Exactly solvable pieces for the spin-1 Heisenberg model on a partly triangle-decorated square-kagome lattice, J = (1, 1, 1)

Spins 1 sit on the infinite square-kagome lattice with an extra site joined to both ends of each bond of one kind. Its 2D cell has ten sites (A1 to A4, B1, B2, C1 to C4), and B2(−1,0) is B2 shifted by (−1,0) cells. Each cell's 20 bonds form three symmetry classes:
class 1, J₁ = 1: A1–B1, A1–B2(−1,0), A2–B1(0,1), A2–B2(−1,0), A3–B1, A3–B2, A4–B1(0,1), A4–B2 (original bonds, making a connected net)
class 2, J₂ = 1: A1–A2, A1–A3, A2–A4, A3–A4 (original bonds, making squares)
class 3, J₃ = 1: A1–C1, A1–C2, A2–C1, A2–C4, A3–C2, A3–C3, A4–C3, A4–C4 (making octagons)
H = Σ J Sᵢ·Sⱼ counts each bond once, with ħ = 1. Bound the ground-state energy per site, e.

Decimal bounds are rounded outwards (lower ones down, upper ones up). Gaps and percentages come from the printed numbers.

Let cₖ be the mean of ⟨S·S⟩ over class k. The classes have 4/5, 2/5 and 4/5 bonds per site, so e = (4/5)c₁ + (2/5)c₂ + (4/5)c₃. An operator inequality on a small piece, averaged over its symmetry copies, constrains c₁, c₂ and c₃ in any state. Minimizing e under such constraints gives a lower bound. A piece's sites are numbered as listed, and a sum of spins shares its letter with its quantum number.

Single bonds allow −2 ≤ c₁, c₂, c₃ ≤ 1, so e ≥ −4, with the optimum c = (−2, −2, −2).

Stars.
(a) On the four-arm star {A1, B1, C1, C2, B2(−1,0)}, K = S₂+S₃+S₄+S₅ and T = S₁+K give S₁·K = (1/2)T(T+1) − (1/2)K(K+1) − 1, with minimum −5 at (K, T) = (4, 3) (next −4 at (3, 2), then −3 at (2, 1)). Its bonds 1–2, 1–5 (class 1) and 1–3, 1–4 (class 3) give 2c₁ + 2c₃ ≥ −5, which the last optimum's −8 violates.
(b) On the six-arm star {A1, A2, A3, B1, C1, C2, B2(−1,0)}, K = S₂+…+S₇ and T = S₁+K give S₁·K = (1/2)T(T+1) − (1/2)K(K+1) − 1, with minimum −7 at (K, T) = (6, 5) (next −6 at (5, 4), then −5 at (4, 3)). Its bonds 1–4, 1–7 (class 1), 1–2, 1–3 (class 2) and 1–5, 1–6 (class 3) give 2c₁ + 2c₂ + 2c₃ ≥ −7, which the last optimum's −12 violates.
By (a) and (b), e = (1/5)(2c₁ + 2c₃) + (1/5)(2c₁ + 2c₂ + 2c₃) ≥ −1 − 7/5 = −12/5, now at c = (−1, −1, −3/2).

Simplices.
(c) On the triangle {A1, A2, C1}, T = S₁+S₂+S₃ gives S₁·S₂ + S₁·S₃ + S₂·S₃ = (1/2)T(T+1) − 3, with minimum −3 at T = 0 (next −2 at 1, then 0 at 2). Its bonds 1–2 (class 2) and 1–3, 2–3 (class 3) give c₂ + 2c₃ ≥ −3, which the last optimum's −4 violates.
The new optimum also rests on a piece of an earlier kind.
(d) The four-arm star {B1, A1, A3, A2(0,−1), A4(0,−1)} has the levels of (a). Its four bonds of class 1 give 4c₁ ≥ −5, which the last optimum's −4 satisfies.
By (d) and (c), e = (1/5)(4c₁) + (2/5)(c₂ + 2c₃) ≥ −1 − 6/5 = −11/5, now at c = (−5/4, −1/2, −5/4).

Complete multipartite pieces gain nothing, as c = (−5/4, −1/2, −5/4) still satisfies both inequalities kept for these pieces: 2c₁ + 2c₃ ≥ −6, from equal weights on the square {A1, A2, C1, B2(−1,0)} (opposite corners first); and 4c₂ ≥ −6, from equal weights on the square {A1, A4, A2, A3} (opposite corners first).

Pieces with weighted inner bonds.
(e) On the 7-site piece {A1, A2, C1, B2(−1,0), A3, B1, C2}, K = S₃+S₄, L = S₂+K, M = S₆+S₇, N = S₅+M, P = L+N and T = S₁+P give 2S₁·P + S₅·M + S₂·K = T(T+1) − P(P+1) + (1/2)N(N+1) − (1/2)M(M+1) + (1/2)L(L+1) − (1/2)K(K+1) − 4, with minimum −12 at (K, L, M, N, P, T) = (2, 1, 2, 1, 2, 1), (2, 1, 2, 2, 3, 2) and (2, 2, 2, 2, 4, 3) (next −11 at (2, 1, 2, 3, 4, 3) and (2, 2, 2, 3, 5, 4)), up to swapping like groups of sites. Its bonds 1–4, 1–6, 2–4, 5–6 (class 1), 1–2, 1–5 (class 2) and 1–3, 1–7, 2–3, 5–7 (class 3), counted with their weights, give 6c₁ + 4c₂ + 6c₃ ≥ −12, which the last optimum's −17 violates.
By (a) and (e), e = (1/10)(2c₁ + 2c₃) + (1/10)(6c₁ + 4c₂ + 6c₃) ≥ −1/2 − 6/5 = −17/10, now at c = (−19/16, 3/4, −21/16).

Trial states give upper bounds.
Put B1, B2, C1, C2, C3 and C4 down and A1, A2, A3 and A4 up in every cell. Then 8 of 8, 0 of 4 and 8 of 8 bonds are antiparallel, so c = (−1, 1, −1) and e ≤ −6/5 = −1.2.
On each antiparallel bond, with i up and j down, now apply exp(−2iθ SˣᵢSʸⱼ), and write s = sin θ, u = cos θ. These gates commute, and a partner of spin S shortens a site's mean spin by u^(2S). Summing 2S over a site's partners gives m = 8 (A1, A2, A3, A4, B1, B2) and 4 (C1, C2, C3, C4). With g = uᵐ⁻¹, a gated bond's ⟨S·S⟩ is multiplied by gᵢgⱼ + s(gᵢ + gⱼ), and any other's by u^(2S) for each partner that its ends don't share:
  c₁ = −u¹⁴ − 2su⁷
  c₂ = u⁸
  c₃ = −u¹⁰ − su³ − su⁷
At s = 0.18, c ≈ (−1.1149, 0.8766, −1.1799) and e ≤ −1.4852.
Or isolate the 7-site piece {A3, A1, B1, C2, A4, B2, C3} and the two-arm star {A2, C1, C4}, repeated in every cell. Rotation-averaged ground states make all other bonds vanish. On {A3, A1, B1, C2, A4, B2, C3}, K = S₃+S₄, L = S₂+K, M = S₆+S₇, N = S₅+M, P = L+N and T = S₁+P give S₁·P + S₅·M + S₂·K = (1/2)T(T+1) − (1/2)P(P+1) + (1/2)N(N+1) − (1/2)M(M+1) + (1/2)L(L+1) − (1/2)K(K+1) − 3, with minimum −9 at (K, L, M, N, P, T) = (2, 1, 2, 1, 2, 1). On {A2, C1, C4}, K = S₂+S₃ and T = S₁+K give S₁·K = (1/2)T(T+1) − (1/2)K(K+1) − 1, with minimum −3 at (K, T) = (2, 1). So e ≤ (−9 − 3)/10 = −6/5 = −1.2.

Each row keeps the pieces above it, except in the last column. Gaps run from the exact fractions above to the −1.4852 of the gated state, relative to its magnitude.
pieces added | inequalities kept for these pieces (the strongest for each left side) | e ≥ | gap | e ≥ from these and single bonds
single bonds | 6 | −4.0000 | 169% | −4.0000
stars | 16 | −2.4000 | 62% | −2.4000
simplices | 2 | −2.2000 | 48% | −2.8000
complete multipartite pieces | 2 | −2.2000 | 48% | −3.0000
pieces with weighted inner bonds | 76 | −1.7000 | 14% | −1.7334
The last column also rests on:
  for simplices, e = (4/5)c₁ + (2/5)(c₂ + 2c₃) ≥ −8/5 − 6/5 = −14/5
  for complete multipartite pieces, e = (2/5)(2c₁ + 2c₃) + (1/10)(4c₂) ≥ −12/5 − 3/5 = −3
  for pieces with weighted inner bonds, e = (2/15)(−c₂) + (2/15)(6c₁ + 4c₂ + 6c₃) ≥ −2/15 − 8/5 = −26/15
Of the inequalities kept in all rows together, 89 aren't printed above, as no bound in the table needs them.

So −1.7000 ≤ e ≤ −1.4852. The gated state leaves slack 0.4104 in (a) and 1.7376 in (e). Multiplied by 1/10 and 1/10, that is 19% and 81% of the gap of 0.2148. With e ≤ −1.4852, single bonds and the lettered inequalities force −1.250 ≤ c₁ ≤ −0.356; c₂ ≥ −0.861; c₃ ≤ −0.176.

Varying J₂ alone also uses:
  4c₂ + 6c₃ ≥ −8, from weights 2 (1–2, 1–3, 1–4, 1–5) and 1 (2–3, 4–5) on the bow tie {A1, A2, C1, A3, C2}
  6c₁ + 4c₂ ≥ −8, from weights 2 (1–2, 1–3, 1–4, 1–5) and 1 (2–3, 4–5) on the bow tie {A1, A2, B2(−1,0), A3, B1}
The bound is then a broken line:
J₂ | optimal c | e ≥
0 to 4/3 | (−19/16, 3/4, −21/16) | −2 + (3/10)J₂
4/3 to 2 | (−2/3, −1, −2/3) | −16/15 − (2/5)J₂